Two bosons on a ring with a well

Two bosons (ħ = m = 1) move in the continuum on a ring of circumference 8, with −4 ≤ x ≤ 4, in the potential v(x) = −0.2χ[−0.25, 0.25], where χ is 1 on its interval and 0 elsewhere. They have the Gaussian repulsion w(r) = exp(−4r²) along the chord r = (8/π)|sin(πΔx/8)|. E is the lowest level without flux. What does a flux Φ of half a quantum do?

Bounds, including those on one-particle levels, are rounded outwards (lower ones down, upper ones up). Gaps come from the printed numbers.

The lowest one-particle levels are:
Φ | orbital | free wavenumber | energy to first order in v | certified at least
0 | 1 | 0 | 0 − 0.0125 | −0.0141
0 | 2, 3 | ±(1/4)π | 0.3084 − 0.0125 ± 0.0122 | 0.2837, 0.3081
0 | 4, 5 | ±(1/2)π | 1.2337 − 0.0125 ± 0.0113 | 1.2102, 1.2324
½ | 1, 2 | ±(1/8)π | 0.0771 − 0.0125 ± 0.0124 | 0.0505, 0.0770
Dropping w gives E ≥ −2 × 0.0141 = −0.0282.

A preliminary trial state gives E ≤ 0.05. Bazley's inequality w ≥ P[P(w + c)⁻¹P]⁻¹P − c holds for any projection P and shift c > 0. If P keeps the orbital products with energy under the cutoff 0.05 + c, all others stay at or above 0.05, and a finite matrix gives the bound. For the orbitals (1,1) alone, ⟨w⟩ ≈ 0.114 would become 1/4.257 − 0.2 ≈ 0.035 at c = 0.2. The cutoff 0.25 keeps one state and gives 0.006. The best trial state's main configurations in the first eight orbitals have these uncertified weights.
orbitals | energy | in that matrix's lowest state | in the best trial state
(1,1) | −2 × 0.0141 = −0.0282 | 1.0000 | 0.9620
(2,2) | 2 × 0.2837 = 0.5674 | left out | 0.0192
(3,3) | 2 × 0.3081 = 0.6162 | left out | 0.0153
(1,2) | −0.0141 + 0.2837 = 0.2696 | left out | 0.0019
(4,4) | 2 × 1.2102 = 2.4204 | left out | 0.0007
(5,5) | 2 × 1.2324 = 2.4648 | left out | 0.0007
all others | – | under 0.0005 | 0.0002

Rayleigh–Ritz gives upper bounds, and gaps are relative to w's effect, 0.0769.
c | cutoff | states | lower | upper | gap | time
0.2 | 0.25 | 1 | 0.006 | 0.086 | 104% | 40 ms
1 | 1.05 | 6 | 0.038 | 0.054 | 21% | 40 ms
3 | 3.05 | 18 | 0.0468 | 0.0501 | 4.3% | 40 ms
10 | 10.05 | 55 | 0.04858 | 0.04879 | 0.27% | 50 ms
30 | 30.05 | 157 | 0.0486672 | 0.0486756 | 0.011% | 80 ms
So 0.0486672 ≤ E ≤ 0.0486756. The trial state has ⟨w⟩ ≈ 0.0502 and largest natural occupations 1.927, 0.039, 0.031, 0.001.

The same method encloses the other state.
state | bound without w | main orbitals and weight | lower | upper | minus E
lowest level at Φ = ½ | 0.1010 | (1,2), 97% | 0.1972378 | 0.1972456 | [0.1485622, 0.1485784]
The flux raises the ground state by between 0.1485622 and 0.1485784.

Other repulsions give:
w | ground state at Φ = 0 | at Φ = ½ | shift
0.1 exp(−4r²) | [−0.01731, −0.01730] | [0.11759, 0.11760] | [0.13489, 0.13491]
0.25 exp(−4r²) | [−0.00264, −0.00263] | [0.13905, 0.13906] | [0.14168, 0.14170]
0.5 exp(−4r²) | [0.01803, 0.01804] | [0.16714, 0.16715] | [0.14910, 0.14912]
1.5 exp(−4r²) | [0.06979, 0.06981] | [0.21647, 0.21649] | [0.14666, 0.14670]